Inner projections for two particles in a three-dimensional trap, with Rydberg-dressed repulsion

Two particles in ℝ³ have H = ½(p₁² + p₂² + r₁² + r₂²) + V in oscillator units, with V = 100/(1 + r⁶) at distance r. E is the second level with relative angular momentum 2 (as for bosons) and an unexcited centre of mass.

Bounds are rounded outwards (lower ones down, upper ones up). Gaps come from the printed numbers.

Write the state as f(r) times the free r² exp(−r²/4). On f, H = 5 + K + V, and means ⟨…⟩ have the weight r⁶ exp(−r²/2). Here Krᵏ = k rᵏ − k(k + 5) rᵏ⁻², so Kr² = −14 + 2r², Kr³ = −24r + 3r³ and Kr⁴ = −36r² + 4r⁴. Its levels are 0, 2, 4, 6, … ⟨Krᵏ⟩ = 0 and ⟨r⟩ = μ = (16/5)√(2/π) ≈ 2.553231 give ⟨r²⟩ = 7, ⟨r³⟩ = 8μ, ⟨r⁴⟩ = 63, ⟨r⁵⟩ = 80μ, ⟨r⁶⟩ = 693, ⟨r⁷⟩ = 960μ, ⟨r⁸⟩ = 9009, ⟨r⁹⟩ = 13440μ, ⟨r¹⁰⟩ = 135135, ⟨r¹¹⟩ = 215040μ, ⟨r¹²⟩ = 2297295, ⟨r¹³⟩ = 3870720μ and ⟨r¹⁴⟩ = 43648605.

Schwarz's inequality gives V ≥ |g⟩⟨g|/⟨g²/V⟩ for any g. Choosing g = (K − ε)f makes this weaker repulsion solvable: it lifts as many of K's levels above ε as the quadratic form G = ⟨fg⟩ + ⟨g²/V⟩ has negative directions. Try f = 1 − (1/7)r², with Kf = 2 − (2/7)r² and 1/V = (1 + r⁶)/100:
⟨f²⟩ = ⟨1 − (2/7)r² + (1/49)r⁴⟩ = 1 − 2 + 9/7 = 2/7
⟨(1 + r⁶)f²⟩ = ⟨1 − (2/7)r² + (1/49)r⁴ + r⁶ − (2/7)r⁸ + (1/49)r¹⁰⟩ = 6140/7.
So G = (307/35)(ε − 2)² − (2/7)(ε − 2), negative from 2.000 to 2.033. Hence E − 5 ≥ 2.032.

At ε = 2.885, one of two levels must be lifted:
f = 1 − 6.157r² + 2.277r³ − 0.1057r⁴
g = 83.313 − 54.648r + 9.254145r² + 0.261855r³ − 0.1178555r⁴
⟨fg⟩ ≈ −40.9983
⟨g²/V⟩ ≈ 40.9751.
G ≈ −0.0232 < 0, so E − 5 ≥ 2.885. Bazley's projection on 2, 3, 4, 8 and 16 of K's eigenfunctions gives 2.086, 2.313, 2.599, 2.952 and 2.9607.

Building f from the first n of 1, r², r³, …, with Rayleigh–Ritz in the same, encloses E − 5. Gaps are relative to V's shift of this level, about 0.966.
n | lower | upper | gap | time
3 | 2.53 | 2.99 | 48% | 0.26 s
4 | 2.885 | 2.985 | 10% | 0.13 s
6 | 2.948 | 2.972 | 2.5% | 20 ms
8 | 2.9574 | 2.9667 | 0.96% | 40 ms
12 | 2.96527 | 2.96620 | 0.096% | 80 ms
16 | 2.966065 | 2.966162 | 0.010% | 0.12 s
24 | 2.9661435 | 2.9661509 | 0.00077% | 0.31 s
So 7.9661435 ≤ E ≤ 7.9661509.